22 spin-polarized electrons on Haldane's sphere at 2l = 33 with Coulomb repulsion in the n = 1 level

N = 22 spin-polarized electrons share the 34 orbitals of one Landau level on a sphere, a finite shell with l = 33/2. That is the value 2l = (3/2) N of the conjugate Laughlin ν = 2/3 state. With n_m the number of pairs of angular momentum 2l − m (m odd), and Haldane's pseudopotentials V_m as coefficients,
H = 0.4503 n₁ + 0.3495 n₃ + 0.2613 n₅ + 0.2213 n₇ + 0.1972 n₉ + 0.1809 n₁₁ + 0.169 n₁₃ + 0.1601 n₁₅ + 0.1532 n₁₇ + 0.1478 n₁₉ + 0.1435 n₂₁ + 0.1401 n₂₃ + 0.1375 n₂₅ + 0.1355 n₂₇ + 0.1341 n₂₉ + 0.1333 n₃₁ + 0.1329 n₃₃.
These are the rounded values for 1/r (in units of e²/εℓ) in the n = 1 Landau level, with r the chord in magnetic lengths ℓ and radius √(31/2). There is no neutralizing background. Bound the ground-state energy E.

Bounds are rounded outwards (lower ones down, upper ones up), and the certificate's constant down. Gaps come from the printed numbers, and the shares of the excess are rounded to sum to 100%.

The 17 numbers n_m ≥ 0 sum to 231. Spread evenly over the pair states they give 53.465, the mean energy of all 5.5×10⁸ states. The occupations 1110000011111111111100000011111110 of the L_z orbitals give E ≤ 52.487. An unrestricted determinant (0.6 s) gives E ≤ 52.383. Gaps to the best upper bound are given as shares of the 1.082 gained below that mean.

Minimizing ⟨H⟩ over mean n_m, under conditions that every state obeys, bounds E from below. The rank-k density multipole has the square G_k = 22 + 2 Σ R_k(m) n_m ≥ 0, where the 6j symbol in R_k(m) = 34(−1)^m{33/2 33/2 33−m; 33/2 33/2 k} makes it a polynomial in x = (33 − m)(34 − m)/577.5 − 1: R₁ = x, R₂ = (1155 x² + 2 x − 385)/768. The twelve holes form h_m = n_m − (5/17) w_m ≥ 0 pairs in a channel of w_m states, so n₁ ≥ 325/17, n₃ ≥ 305/17, n₅ ≥ 285/17 and so on.
With G₁ alone, the minimum 43.550 has n₉ ≈ 108.13 and n₁₁ ≈ 122.87, where R₁ ≈ 0.039, −0.124 and G₁ = 0. Dually, with rounded multipliers, every V_m ≥ 0.1932 + 0.1001 R₁, and Σ R_k n_m ≥ −11, so E ≥ 231·0.1932 − 11·0.1001 ≥ 43.528.
With G₁ and G₂ alone, the minimum 47.799 has n₅ ≈ 42.10, n₇ ≈ 132.28 and n₃₃ ≈ 56.61, where R₂ ≈ −0.252, −0.431, 1.000 and G₁ = G₂ = 0. Dually, again with rounded multipliers, every V_m ≥ 0.2171 + 0.1491 R₁ + 0.0649 R₂, so E ≥ 231·0.2171 − 11·0.2140 ≥ 47.796.
With G₁, …, G₃ alone, the minimum 50.885 has n₁ ≈ 14.08, n₅ ≈ 109.42, n₁₇ ≈ 12.27 and n₁₉ ≈ 95.24, where R₃ ≈ 0.192, −0.446, 0.426, 0.314 and G₁ = G₂ = G₃ = 0.
With G₁, …, G₄ alone, the minimum 51.498 has n₁ ≈ 22.13, n₅ ≈ 87.12, n₁₅ ≈ 78.23, n₁₇ ≈ 22.75 and n₃₃ ≈ 20.77, where R₄ ≈ −0.118, −0.139, −0.122, −0.330, 1.000 and G₁ = G₂ = G₃ = G₄ = 0.
Each row gives the bound, and the multipole that its minimum violates most, both from unrounded n_m.
conditions | E ≥ | gap | worst multipole | time
G_k, k ≤ 1 | 43.550 | 816% | G₂ = −204 | 1 ms
G_k, k ≤ 2 | 47.799 | 424% | G₃ = −209 | 2 ms
G_k, k ≤ 3 | 50.885 | 138% | G₄ = −101 | 3 ms
G_k, k ≤ 4 | 51.498 | 82% | G₂₇ = −69 | 3 ms
G_k, k ≤ 5 | 51.544 | 78% | G₈ = −64 | 4 ms
G_k, k ≤ 6 | 51.544 | 78% | G₈ = −64 | 5 ms
G_k, k ≤ 8 | 51.563 | 76% | G₉ = −103 | 6 ms
G_k, k ≤ 10 | 51.780 | 56% | G₁₆ = −40 | 7 ms
G_k, k ≤ 12 | 51.804 | 54% | G₁₅ = −45 | 10 ms
G_k, k ≤ 16 | 51.821 | 52% | G₂₃ = −18 | 20 ms
G_k, k ≤ 20 | 51.832 | 51% | G₂₃ = −6.2 | 20 ms
G_k, k ≤ 28 | 51.837 | 50% | G₃₁ = −2.9 | 60 ms
G_k, k ≤ 33 | 51.839 | 50% | all ≥ 0 | 70 ms
all G_k, holes | 51.938 | 41% | all ≥ 0 | 40 ms
Onsager's choice, subtracting the potential's own multipole expansion, gives 50.478 (gap 176%).

A rounded certificate for the full linear program subtracts
0.08927 G₁ + 0.05292 G₂ + 0.02333 G₃ + 0.00604 G₄ + 0.00112 G₇ + 0.00129 G₈ + 0.00054 G₉ + 0.00054 G₁₅ + 0.00121 G₁₆ + 0.00132 G₁₇ + 0.00088 G₁₈ + 0.00016 G₁₉ + 0.01352 h₃ + 0.00005 h₂₃ + 0.0003 h₂₅ + 0.00023 h₃₁
from H, leaving the constant −3.684929 and pair energies ≥ 0.240780. So E ≥ 231·0.240780 − 3.684929 ≥ 51.935. The best trial state's excess of 0.448 over that sits, by unrounded values, in G₂ (24%), h₃ (23%), G₃ (18%), G₁ (14%) and G₄ (7%), with the other 14% in smaller terms. The unrounded certificate, which isn't printed, proves the stronger 51.938.

For cubic O, O†O + OO† has no three-body part, so it constrains the n_m too. Its positivity for O = a†a†a† (T1: 45 blocks up to 6×6, 0.1 s) gives 51.939 (gap 41%). Adding O = a†a†a (T2: 49 blocks up to 17×17, 0.4 s) gives 52.111 (gap 25%). In all, 52.111 ≤ E ≤ 52.383, with the lower bound from the run with T2, whose own certificate isn't printed.

The mean n_m for m ≤ 19 at each optimum, and the structure factor from all the unrounded n_m (uncertified):
m | x | spread evenly | linear program | + T1, T2 | best trial
1 | 0.83 | 26.76 | 21.09 | 22.44 | 21.69
3 | 0.61 | 25.12 | 17.94 | 20.18 | 25.54
5 | 0.41 | 23.47 | 41.61 | 30.84 | 26.49
7 | 0.22 | 21.82 | 21.49 | 24.81 | 23.06
9 | 0.04 | 20.18 | 14.45 | 20.46 | 19.59
11 | −0.12 | 18.53 | 13.43 | 16.89 | 17.50
13 | −0.27 | 16.88 | 16.19 | 14.59 | 16.47
15 | −0.41 | 15.24 | 18.35 | 13.89 | 15.71
17 | −0.53 | 13.59 | 15.19 | 13.93 | 14.34
19 | −0.64 | 11.94 | 17.96 | 13.44 | 12.48
G_k/22 for k = 1, …, 12, linear program: 0, 0, 0, 0, 0.91, 1.80, 0, 0, 0, 0.44, 1.02, 0.92.
+ T1, T2: 0.00, 0.03, 0.08, 0.25, 1.24, 0.53, 0.31, 0.25, 0.30, 0.48, 0.63, 0.68.
Best trial: 0.03, 0.09, 0.16, 0.24, 0.69, 0.69, 0.54, 0.44, 0.49, 0.47, 0.44, 0.44.

Adding ⟨H⟩ ≤ 52.383 and extremizing each quantity proves that every ground state has 19.11 ≤ ⟨n₁⟩ ≤ 26.59, 17.94 ≤ ⟨n₃⟩ ≤ 33.03, 0.84 ≤ ⟨G₅⟩ ≤ 30.91 and G₁ ≤ 3.03. As L(L + 1) = 288.75 G₁, its angular momentum is L ≤ 29, out of a possible 132.